An electron in a layer with a Coulomb-like wall potential and an electric field: Temple and Lehmann bounds

In effective atomic units, H = −½ d²/dz² − 1/z − 0.25z acts in the 1D continuum region 0 < z < 4, with ψ = 0 on both walls. The electric force is 0.25, towards the right wall. Enclose E, the lowest level.

Bounds, including intermediate ones, are rounded outwards (lower ones down, upper ones up). Gaps and percentages come from the printed numbers.

If E < ρ ≤ E₂, the second level, then (H − E)(H − ρ) ≥ 0. That gives Temple's E ≥ ⟨H⟩ − variance/(ρ − ⟨H⟩) whenever ⟨H⟩ < ρ. The term −0.25z is at least −1. Removing the wall at z = 4 lowers every level, to the Coulomb level n = 2, so E₂ ≥ −1²/(2·2²) − 1 = −1.125. A share 0.64 of the kinetic energy holds −1/z above its level n = 1, −0.5/0.64. The other 0.36 sees the empty cavity, whose second level exceeds 1.233, so E₂ ≥ 0.36·1.233 − 0.5/0.64 − 1 ≥ −1.338. The tangent 1/z ≤ (1/8)/z² + 2 turns the empty cavity's Bessel order 1/2 into 0. That function's second positive zero exceeds 5.52, so E₂ ≥ 5.52²/32 − 2 − 1 ≥ −2.048. For a higher floor, a polynomial with one node whose local energy Hψ/ψ is proved to exceed −0.105 shows that E₂ does too. Rounding down, take ρ = −0.11.

Put z = 4x and write ψ = f(x). On 0 < x < 1,
  Hf = [−x f″ − (8 + 32x²)f]/(32x).
The measure is dx, and f needs f(0) = 0 and f(1) = 0. The first four basis functions are
  f₁ = x − x²,  Hf₁ = −3/16 + (1/4)x − x² + x³
  f₂ = x² − x³,  Hf₂ = −1/16 − (1/16)x + (1/4)x² − x³ + x⁴
  f₃ = x³ − x⁴,  Hf₃ = −(3/16)x + (1/8)x² + (1/4)x³ − x⁴ + x⁵
  f₄ = x⁴ − x⁵,  Hf₄ = −(3/8)x² + (3/8)x³ + (1/4)x⁴ − x⁵ + x⁶
i, j | ⟨fᵢ, fⱼ⟩ | ⟨fᵢ, Hfⱼ⟩ | ⟨Hfᵢ, Hfⱼ⟩
1, 1 | 1/30 | −13/480 | 223/8960
1, 2 | 1/60 | −17/1344 | 207/17920
2, 2 | 1/105 | −1/168 | 473/80640
1, 3 | 1/105 | −47/6720 | 1009/161280
2, 3 | 1/168 | −13/4032 | 11/2880
3, 3 | 1/252 | −1/630 | 241/73920
1, 4 | 1/168 | −43/10080 | 661/161280
2, 4 | 1/252 | −19/10080 | 23/7392
3, 4 | 1/360 | −173/221760 | 1919/591360
4, 4 | 1/495 | −5/22176 | 20981/5765760

Alone, f₁ has ⟨H⟩ = −13/16 ≈ −0.813 and variance 0.08650. Subtracting 0.08650/0.703 ≈ 0.123 gives E ≥ −0.936.
The 2×2 secular equation 1792ε² + 1568ε + 55 = 0 has roots −0.83839 and −0.036608 (rounded up), so E ≤ −0.83839. Lehmann's vector, which maximizes the Temple bound, is near
  f = 8f₁ − f₂ = 8x − 9x² + x³,
  Hf = −23/16 + (33/16)x − (33/4)x² + 9x³ − x⁴,
with ⟨H⟩ = −1291/1576 ≈ −0.8192 and variance 0.08258. Subtracting 0.08258/0.7092 ≈ 0.1164 gives E ≥ −0.936.
The 3×3 secular equation 1536ε³ − 1056ε² − 2264ε − 215 = 0 has roots −0.85109, −0.10034 and 1.6390 (rounded up), so E ≤ −0.85109. Lehmann's vector is near
  f = 8f₁ − 19f₂ + 10f₃ = 8x − 27x² + 29x³ − 10x⁴,
  Hf = −5/16 + (21/16)x − (23/2)x² + (59/2)x³ − 29x⁴ + 10x⁵,
with ⟨H⟩ = −451/824 ≈ −0.5473 and variance 0.1552. Subtracting 0.1552/0.4373 ≈ 0.3549 gives E ≥ −0.903.
The 4×4 secular equation 135168ε⁴ − 675840ε³ + 146304ε² + 799104ε + 80641 = 0 has roots −0.85577, −0.10385, 1.5079 and 4.4519 (rounded up), so E ≤ −0.85577. Lehmann's vector is near
  f = 2f₁ − 5f₂ + 25f₃ − 17f₄ = 2x − 7x² + 30x³ − 42x⁴ + 17x⁵,
  Hf = −1/16 − (31/8)x + (25/4)x² + (55/8)x³ − (137/4)x⁴ + 42x⁵ − 17x⁶,
with ⟨H⟩ = −11901/17560 ≈ −0.678 and variance 0.1031. Subtracting 0.1031/0.568 ≈ 0.182 gives E ≥ −0.860.

More polynomials close the gap, which is given relative to Δ = E₂ − E ≈ 0.752:
functions | Ritz upper | Temple with Ritz's vector | Lehmann lower | gap/Δ | seconds
1 | −0.81 | −0.94 | −0.94 | 0.17 | 0.002
2 | −0.838 | −0.955 | −0.936 | 0.13 | 0.002
3 | −0.851 | −0.923 | −0.902 | 0.068 | 0.003
4 | −0.8557 | −0.8672 | −0.8591 | 0.0045 | 0.004
6 | −0.856170 | −0.856378 | −0.856269 | 1.3e-4 | 0.006
8 | −0.85617308 | −0.85617392 | −0.85617341 | 4.4e-7 | 0.01
11 | −0.856173093127 | −0.856173093190 | −0.856173093147 | 2.7e-11 | 0.02

The lower bound that each floor gives, with four functions:
floor | ρ | Lehmann
free atom | −1.125 | no bound
shared kinetic energy | −1.338 | no bound
inverse-square tangent | −2.048 | no bound
local energy | −0.105 | −0.85696
At ρ = −0.11, raising the lower bound from −0.8591 to −0.856173093147 closes 86% of the 4-function gap.

The lowest level of H + gz is concave in g, with slope ⟨z⟩. Local-energy bounds put it above −0.8545066 at g = 0.001, above −0.8578413 at g = −0.001 and below −0.8561730 at g = 0. The two chords give 1.6664 ≤ ⟨z⟩ ≤ 1.6683.